At which order in the interaction does each density-matrix bound fail? H₂PCHS, (6e, 6o)

The model geometry is C1, with these bond lengths in Å: C–S 1.62; C–P 1.82; C–H1 1.10; P–H2 1.42; P–H3 1.42. Angles: S–C–P 126°, H1–C–P 113°, H2–P–C 98°, H3–P–C 98°. Dihedrals: S–C–P–H2 37°, H3–P–C–S 135°, H1–C–P–H2 −150°. H is the Coulomb Hamiltonian of 6 electrons in the 6 active orbitals of a singlet CASSCF/cc-pVDZ solution, with 17 inner orbitals kept full. The orbitals listed are the canonical Hartree–Fock orbitals of this H. This finite model is defined by its integrals in double precision, and its lower bounds say nothing about the continuum.

Orbitals (main atomic weights):
1: σ(C–S, C–P); S 3p 31%, C 2s 30%, C 2p 21%
2: σ(C–S, C–P); C 2p 50%, P 3p 26%
3: π(C–S); S 3p 61%, C 2p 38%
4: π*(C–S); C 2p 59%, S 3p 38%
5: σ*(C–S, C–P); P 3p 32%, C 2s 26%, S 3p 15%
6: σ*(C–S, C–P); C 2p 38%, S 3p 29%

The determinant Φ with occupations |222000⟩ lies at −777.8433 hartree. E is H's lowest singlet eigenvalue, in millihartree (mEh) from there, and −E will be called the correlation energy. Now let F be Φ's Fock operator and H(λ) = F + λ(H − F), with integrals again in double precision. E(λ) is its lowest singlet eigenvalue minus ⟨Φ|H(λ)|Φ⟩. How do the lower bounds on E(λ)/λ² depend on λ?

Energy bounds are rounded outwards (lower ones down, upper ones up). The gaps and percentages that follow come from the printed numbers.

⟨H⟩ is linear in the one- and two-electron density matrices (the moments), so its minimum under conditions that every state obeys is a lower bound, here certified in interval arithmetic. The minimizing moments are called the optimum. With annihilators a, occupations n = a†a and their total N, ⟨B†B⟩ ≥ 0 for any linear combination B of monomials aa (D), a†a† (Q) or a†a (G). For aaa (T1) or a†aa (T2), the three-electron terms cancel in ⟨B†B + BB†⟩ ≥ 0. The moments are spin-invariant, and obey the sum rules ⟨X(N − 6)⟩ = ⟨XS_z⟩ = 0 for X = 1 or a†a.

The orbital energies are −738, −568, −418, 131, 475, 585 mEh. As λ → 0, E/λ² tends to the MP2 energy. In it, moving electrons i,j → a,b gives −c(x² + y² − xy)/Δ, with the repulsion integrals x = (i,a|j,b) and y = (i,b|j,a), the rise Δ in orbital energies, and c = 1, 2 or 4 orderings of the indices. The largest terms are:
3,3 → 4,4: (3,4|3,4) = 123, so −123²/1098 = −13.8
2,3 → 4,6: (2,4|3,6) = 7 and (2,6|3,4) = 77, so −4×(7² + 77² − 7×77)/1702 = −12.8
1,3 → 4,5: (1,4|3,5) = 16 and (1,5|3,4) = 73, so −4×(16² + 73² − 16×73)/1762 = −10.0
1,2 → 5,6: (1,5|2,6) = 79 and (1,6|2,5) = 25, so −4×(79² + 25² − 79×25)/2366 = −8.3
2,2 → 6,6: (2,6|2,6) = 100, so −100²/2306 = −4.3
1,1 → 5,5: (1,5|1,5) = 101, so −101²/2426 = −4.2
1,3 → 4,6: (1,4|3,6) = 5 and (1,6|3,4) = 42, so −4×(5² + 42² − 5×42)/1872 = −3.4
From unrounded integrals, all terms add up to −63.48 (uncertified).

Bounds on E/λ², from above by the numerically exact full-CI state Ψ, with each gap as a share of that correlation energy. Pauli caps each spin orbital at one electron, and – was not solved.
λ | weight of Φ | upper | D+Pauli | DQ | DG | DQG | DQG+T1 | DQG+T1+T2
1/32 | 0.99996 | −63.741 | −16048 (25077%) | −265 (316%) | −67.75 (6.3%) | −65.668 (3.0%) | −63.968 (0.36%) | –
1/16 | 0.99985 | −64.010 | −8275 (12828%) | −267 (317%) | −68.07 (6.3%) | −65.974 (3.1%) | −64.239 (0.36%) | –
1/8 | 0.9994 | −64.5701 | −4402 (6717%) | −272 (321%) | −68.75 (6.5%) | −66.62 (3.2%) | −64.808 (0.37%) | −64.5709 (0.0012%)
1/4 | 0.9974 | −65.7824 | −2484 (3676%) | −281 (327%) | −70.22 (6.7%) | −68.04 (3.4%) | −66.065 (0.43%) | −65.7873 (0.0074%)
1/2 | 0.9886 | −68.6575 | −1549 (2156%) | −304 (343%) | −73.82 (7.5%) | −71.54 (4.2%) | −69.136 (0.70%) | −68.6907 (0.048%)
1 | 0.936 | −77.313 | −1100 (1323%) | −365 (372%) | −84.97 (9.9%) | −82.44 (6.6%) | −78.687 (1.8%) | −77.559 (0.32%)
2 | 0.272 | −133.422 | −824 (518%) | −643 (382%) | −145.46 (9.0%) | −141.35 (5.9%) | −136.46 (2.3%) | −134.253 (0.62%)
−1/2 | 0.9916 | −60.0608 | −1928 (3110%) | −234.6 (291%) | −63.63 (5.9%) | −61.816 (2.9%) | −60.538 (0.79%) | −60.0723 (0.019%)
−1 | 0.968 | −57.7724 | −1163 (1913%) | −216.0 (274%) | −61.51 (6.5%) | −59.93 (3.7%) | −58.915 (2.0%) | −57.8321 (0.10%)
seconds at λ = 1 | – | – | 0.03 | 0.04 | 0.07 | 0.08 | 0.2 | 1.1

If a gap in E goes as λᵖ, then doubling λ multiplies the gap in E/λ² by 2ᵖ⁻².
conditions | λ | p
D+Pauli | 1/32 to 1/16 | 2 + log₂(8210.99/15984.259) = 1.0
DQ | 1/32 to 1/16 | 2 + log₂(202.99/201.259) = 2.0
DG | 1/32 to 1/16 | 2 + log₂(4.06/4.009) = 2.0
DQG | 1/32 to 1/16 | 2 + log₂(1.964/1.927) = 2.0
DQG+T1 | 1/32 to 1/16 | 2 + log₂(0.229/0.227) = 2.0
DQG+T1+T2 | 1/4 to 1/2 | 2 + log₂(0.0332/0.0049) = 4.8
To judge by these couplings: D+Pauli fails already at first order; DQ, DG, DQG and DQG+T1 get the second-order (MP2) term wrong; DQG+T1+T2 has an error that falls much faster than λ².

An eigenvalue is the least value of a condition's mean square over B with coefficients of norm 1. These are uncertified, like the moments below (– if above −10⁻⁵).
λ | 1/8 | 1/4 | 1/2 | 1 | 2 | −1/2 | −1
G at the DQ optimum | −0.017 | −0.070 | −0.27 | −0.96 | −2.0 | −0.17 | −0.43
T1 at the DQG optimum | −0.00005 | −0.00025 | −0.0012 | −0.0059 | −0.035 | −0.00052 | −0.0012
T2 at the DQG optimum | −0.00008 | −0.00038 | −0.0019 | −0.010 | −0.059 | −0.00083 | −0.0022

At λ = 1/4, the DQ optimum violates G, for example on orbitals 1 [σ(C–S, C–P)], 3 [π(C–S)], 4 [π*(C–S)] and 5 [σ*(C–S, C–P)]. Take B₁ = a†₄↑a₃↑, B₂ = a†₃↓a₄↓ and B₃ = a†₁↑a₅↑.
rounded mean of | Ψ | DQ
B₁†B₁ = n₃↑(1−n₄↑) = n₃↑ − n₃↑n₄↑ | 0.9985 | 0.9967
B₂†B₂ = (1−n₃↓)n₄↓ = n₄↓ − n₃↓n₄↓ | 0.0014 | 0.0033
B₃†B₃ = (1−n₁↑)n₅↑ = n₅↑ − n₁↑n₅↑ | 0.0004 | 0.0032
B₁†B₂ = a†₃↑a₄↑a†₃↓a₄↓ = a†₃↑a†₃↓a₄↓a₄↑ | −0.0302 | −0.0625
B₁†B₃ = a†₃↑a₄↑a†₁↑a₅↑ = −a†₁↑a†₃↑a₅↑a₄↑ | −0.0078 | −0.0550
B₂†B₃ = a†₄↓a₃↓a†₁↑a₅↑ = −a†₁↑a†₄↓a₅↑a₃↓ | 0.0005 | 0.0000
For B = B₁ + 7B₂ + 6B₃, the last column gives ⟨B†B⟩ = 0.9967 + 49×0.0033 + 36×0.0032 − 14×0.0625 − 12×0.0550 + 84×0.0000 = −0.2614, against 0.6071 in Ψ.

At λ = 1/4, the DQG optimum violates T1, for example on orbitals 1 [σ(C–S, C–P)], 3 [π(C–S)] and 4 [π*(C–S)]. Take B₁ = a₃↑a₁↓a₁↑ and B₂ = a₄↓a₄↑a₃↑ (braces are anticommutators).
rounded mean of | Ψ | DQG
{B₁†, B₁} = n₁↑n₁↓n₃↑ + (1−n₁↑)(1−n₁↓)(1−n₃↑) = 1 − n₁↑ − n₁↓ − n₃↑ + n₁↑n₁↓ + n₁↑n₃↑ + n₁↓n₃↑ | 0.99788 | 0.99821
{B₂†, B₂} = n₃↑n₄↑n₄↓ + (1−n₃↑)(1−n₄↑)(1−n₄↓) | 0.00006 | 0.00005
{B₁†, B₂} = [n₃↑ + (1−n₃↑)]a†₁↑a†₁↓a₄↓a₄↑ = a†₁↑a†₁↓a₄↓a₄↑ | −0.00596 | −0.01136
In the last column the cross term's size exceeds the Cauchy–Schwarz limit √(0.99821×0.00005) = 0.00706. For B = B₁ + 59B₂, ⟨B†B + BB†⟩ = 0.99821 + 3481×0.00005 − 118×0.01136 = −0.16822, against 0.50346 in Ψ.

At λ = 1/4, the DQG optimum violates T2, for example on orbitals 1 [σ(C–S, C–P)], 3 [π(C–S)], 4 [π*(C–S)] and 5 [σ*(C–S, C–P)]. Take B₁ = a†₄↓a₄↑a₁↓ and B₂ = a†₅↑a₄↑a₃↑.
rounded mean of | Ψ | DQG
{B₁†, B₁} = n₁↓n₄↑(1−n₄↓) + (1−n₁↓)(1−n₄↑)n₄↓ = n₄↓ + n₁↓n₄↑ − n₁↓n₄↓ − n₄↑n₄↓ | 0.00043 | 0.00035
{B₂†, B₂} = n₃↑n₄↑(1−n₅↑) + (1−n₃↑)(1−n₄↑)n₅↑ | 0.00007 | −0.00001
{B₁†, B₂} = −[n₄↑ + (1−n₄↑)]a†₁↓a†₅↑a₄↓a₃↑ = −a†₁↓a†₅↑a₄↓a₃↑ | −0.00007 | −0.00016
The last column's −0.00001 for B₂ is already impossible, and the cross term makes it worse. For B = B₁ + 2B₂, ⟨B†B + BB†⟩ = 0.00035 − 4×0.00001 − 4×0.00016 = −0.00033, against 0.00043 in Ψ.

At λ = 2, the DQ optimum violates G, for example on orbitals 3 [π(C–S)] and 4 [π*(C–S)]. Take B₁ = a†₄↑a₃↓ and B₂ = a†₃↑a₄↓.
rounded mean of | Ψ | DQ
B₁†B₁ = n₃↓(1−n₄↑) = n₃↓ − n₃↓n₄↑ | 0.412 | −0.061
B₂†B₂ = (1−n₃↑)n₄↓ = n₄↓ − n₃↑n₄↓ | 0.463 | −0.061
B₁†B₂ = a†₃↓a₄↑a†₃↑a₄↓ = −a†₃↑a†₃↓a₄↓a₄↑ | 0.379 | 0.935
The last column's −0.061 for B₁ is already impossible, and the cross term makes it worse. For B = B₁ − B₂, ⟨B†B⟩ = −0.061 − 0.061 − 2×0.935 = −1.992, against 0.117 in Ψ.

At λ = −1, the DG optimum violates Q, for example on orbitals 1 [σ(C–S, C–P)], 3 [π(C–S)] and 4 [π*(C–S)]. Take B₁ = a†₄↑a†₄↓, B₂ = a†₃↑a†₃↓ and B₃ = a†₁↑a†₁↓.
rounded mean of | Ψ | DG
B₁†B₁ = (1−n₄↑)(1−n₄↓) = 1 − n₄↑ − n₄↓ + n₄↑n₄↓ | 0.9758 | 0.9757
B₂†B₂ = (1−n₃↑)(1−n₃↓) = 1 − n₃↑ − n₃↓ + n₃↑n₃↓ | 0.0088 | 0.0100
B₃†B₃ = (1−n₁↑)(1−n₁↓) = 1 − n₁↑ − n₁↓ + n₁↑n₁↓ | 0.0020 | 0.0028
B₁†B₂ = a₄↓a₄↑a†₃↑a†₃↓ = a†₃↑a†₃↓a₄↓a₄↑ | 0.0910 | 0.0981
B₁†B₃ = a₄↓a₄↑a†₁↑a†₁↓ = a†₁↑a†₁↓a₄↓a₄↑ | 0.0154 | 0.0314
B₂†B₃ = a₃↓a₃↑a†₁↑a†₁↓ = a†₁↑a†₁↓a₃↓a₃↑ | 0.0018 | 0.0004
For B = B₁ − 7B₂ − 5B₃, the last column gives ⟨B†B⟩ = 0.9757 + 49×0.0100 + 25×0.0028 − 14×0.0981 − 10×0.0314 + 70×0.0004 = −0.1237, against 0.1550 in Ψ.

The DQ gap is 38 times the DG gap with repulsion (λ = 1), and 42 times it with attraction (λ = −1).